When does the finite-range well r⁴(1 − r²) first bind in two dimensions, |m| = 1? Pointwise and averaged bounds

Take H = −∇² − g v(r) (ħ = 1, mass ½) in the continuum in two dimensions, with v(r) = r⁴(1 − r²) for r < 1 and v = 0 beyond. Bound states with |m| = 1 appear at g = g₁, g₂, …. Write the radial function at zero energy as r f, and bound g₁ by iterating from f₀ = 1 − 2r/3. Compare the start 1 − r⁴/3, and the case of |m| = 2.

Bounds are rounded outwards (lower ones down, upper ones up), and Temple's parameter ρ is rounded down. Errors and gaps come from the printed numbers.

Let h = Gf be the bounded solution of −h″ − 3h′/r = v f on r ≤ 1 with h′(1) = −2h(1), which joins on to the radial function 1/r outside. G has a positive kernel and eigenvalues 1/gⱼ, so g₁ lies between the extremes of f/Gf for any positive f (Collatz–Wielandt). Put fₙ₊₁ = Gfₙ.

v f₀ = r⁴ − 2r⁵/3 − r⁶ + 2r⁷/3
f₁ = 31/3024 − r⁶/48 + 2r⁷/189 + r⁸/80 − 2r⁹/297
f₀/f₁ has an interior minimum just above 56.7 at r ≈ 0.84, and has its maximum 1/(31/3024) = 3024/31 ≈ 97.548 at r = 0.
v f₁ = 31r⁴/3024 − 31r⁶/3024 − r¹⁰/48 + 2r¹¹/189 + r¹²/30 − 4r¹³/231 − r¹⁴/80 + 2r¹⁵/297
f₂ = 122249/705729024 − 31r⁶/145152 + 31r⁸/241920 + r¹²/8064 − 2r¹³/36855 − r¹⁴/6720 + 4r¹⁵/58905 + r¹⁶/23040 − 2r¹⁷/95931
f₁/f₂ has its minimum (137/23760)/(255769/2578625280) = 14868336/255769 ≈ 58.132 at r = 1, and has its maximum (31/3024)/(122249/705729024) = 7234656/122249 ≈ 59.180 at r = 0. Then f₃ is found in the same way, but not written out.

G is symmetric, so aᵢ₊ⱼ = ∫₀¹ r³ v fᵢ fⱼ dr depends only on i + j, and each aₖ/aₖ₊₁ is a Rayleigh quotient above g₁.
a₀ = 1/8 − 4/27 − 1/18 + 4/33 − 1/27 = 13/2376 ≈ 0.005471380
a₁ ≈ 0.000093594143, a₀/a₁ = 63488880/1086049 ≈ 58.45858
a₂ ≈ 1.6043088×10⁻⁶, a₁/a₂ ≈ 58.33923
a₃ ≈ 2.7504095×10⁻⁸, a₂/a₃ ≈ 58.32982
a₄ ≈ 4.7153430×10⁻¹⁰, a₃/a₄ ≈ 58.32894

Temple's inequality needs a number ρ ≤ g₂. Here Tr G = ∫₀¹ r v dr/2 = 1/48 ≈ 0.020833, so g₁ ≤ a₁/a₂ ≤ 58.34 gives g₂ ≥ 1/(1/48 − 1/58.34) ≥ 270. With ρ = 270, g₁ ≥ (ρaₖ₊₁ − aₖ)/(ρaₖ₊₂ − aₖ₊₁) if the numerator is positive, and k = 0 gives about 0.0197990/0.000339569. The row for fₙ gives the extremes of fₙ₋₁/fₙ, and then Temple's lower and Rayleigh's upper bound from the unrounded moments up to a₂ₙ, each pair with its relative gap.

iterate | least ratio | greatest | gap/g₁ | Temple | Rayleigh | gap/g₁
f₁ | 56.7 | 97.6 | 70% | 58.306 | 58.340 | 0.058%
f₂ | 58.13 | 59.18 | 1.8% | 58.32869 | 58.328939 | 0.00043%
f₃ | 58.304 | 58.395 | 0.16% | 58.3288399 | 58.3288424 | 4.3×10⁻⁶%

A validated node count gives 58.32884134 < g₁ < 58.32884135, and g₂ ≈ 566.2. Measured from the middle of that interval, the last step divided the least ratio's error by 8.0 and Rayleigh's by 93. Knowing g₂ ≥ 566 would raise Temple's bound at f₂ to 58.3288375, and cut its error from 0.00026% to 6.6×10⁻⁶%.

Starting instead from f₀ = 1 − r⁴/3:
v f₀ = r⁴ − r⁶ − r⁸/3 + r¹⁰/3
f₁ = 13/720 − r⁶/48 + r⁸/80 + r¹⁰/360 − r¹²/504
f₀/f₁ has an interior minimum just above 55 at r ≈ 0.49, and has its maximum (2/3)/(53/5040) = 3360/53 ≈ 63.396 at r = 1.
v f₁ = 13r⁴/720 − 13r⁶/720 − r¹⁰/48 + r¹²/30 − 7r¹⁴/720 − r¹⁶/210 + r¹⁸/504
f₂ = 151/483840 − 13r⁶/34560 + 13r⁸/57600 + r¹²/8064 − r¹⁴/6720 + 7r¹⁶/207360 + r¹⁸/75600 − r²⁰/221760
f₁/f₂ has its minimum (13/720)/(151/483840) = 8736/151 ≈ 57.854 at r = 0, and has its maximum (53/5040)/(7157/39916800) = 419760/7157 ≈ 58.650 at r = 1.
a₀ = 1/8 − 1/10 − 1/18 + 1/21 + 1/144 − 1/162 = 809/45360 ≈ 0.01783510
a₁ = 79187/259459200 ≈ 0.0003052002, a₀/a₁ = 4627480/79187 ≈ 58.43737
a₂ ≈ 5.231499×10⁻⁶, a₁/a₂ ≈ 58.33896
So a₁/a₂ gives g₁ ≤ 58.339, an error of 0.017% instead of 0.019%, and f₁/f₂ lies between 57.85 and 58.66, a gap of 1.4% instead of 1.8%.

For |m| = 2, the radial function is r²f, −h″ − 5h′/r = v f with h′(1) = −4h(1), and aᵢ₊ⱼ = ∫₀¹ r⁵ v fᵢ fⱼ dr. From f₀ = 1 − 4r/5:
v f₀ = r⁴ − 4r⁵/5 − r⁶ + 4r⁷/5
f₁ = 41/10080 − r⁶/60 + 4r⁷/385 + r⁸/96 − 4r⁹/585
f₀/f₁ has an interior minimum just above 132.5 at r ≈ 0.76, and has its maximum 1/(41/10080) = 10080/41 ≈ 245.85 at r = 0. Then f₂ is found in the same way, but not written out.
a₀ = 1/10 − 8/55 − 3/100 + 8/65 − 8/175 = 191/100100 ≈ 0.001908092
a₁ ≈ 0.000013945048, a₀/a₁ = 133256880/973891 ≈ 136.8294
a₂ ≈ 1.0204452×10⁻⁷, a₁/a₂ ≈ 136.6565
a₃ ≈ 7.4678979×10⁻¹⁰, a₂/a₃ ≈ 136.6442
a₄ ≈ 5.4652501×10⁻¹², a₃/a₄ ≈ 136.6433
Tr G = 1/96 ≈ 0.010417 and g₁ ≤ a₁/a₂ ≤ 136.7 allow ρ = 322. Temple's quotient at f₂ is about (1.3842179×10⁻⁷)/(1.0130207×10⁻⁹), so the moments give 136.64260 ≤ g₁ ≤ 136.643297, while f₁/f₂ lies between 136.31 and 139.1. These gaps are 0.00051% and 2.0% of the node count's g₁ ≈ 136.643.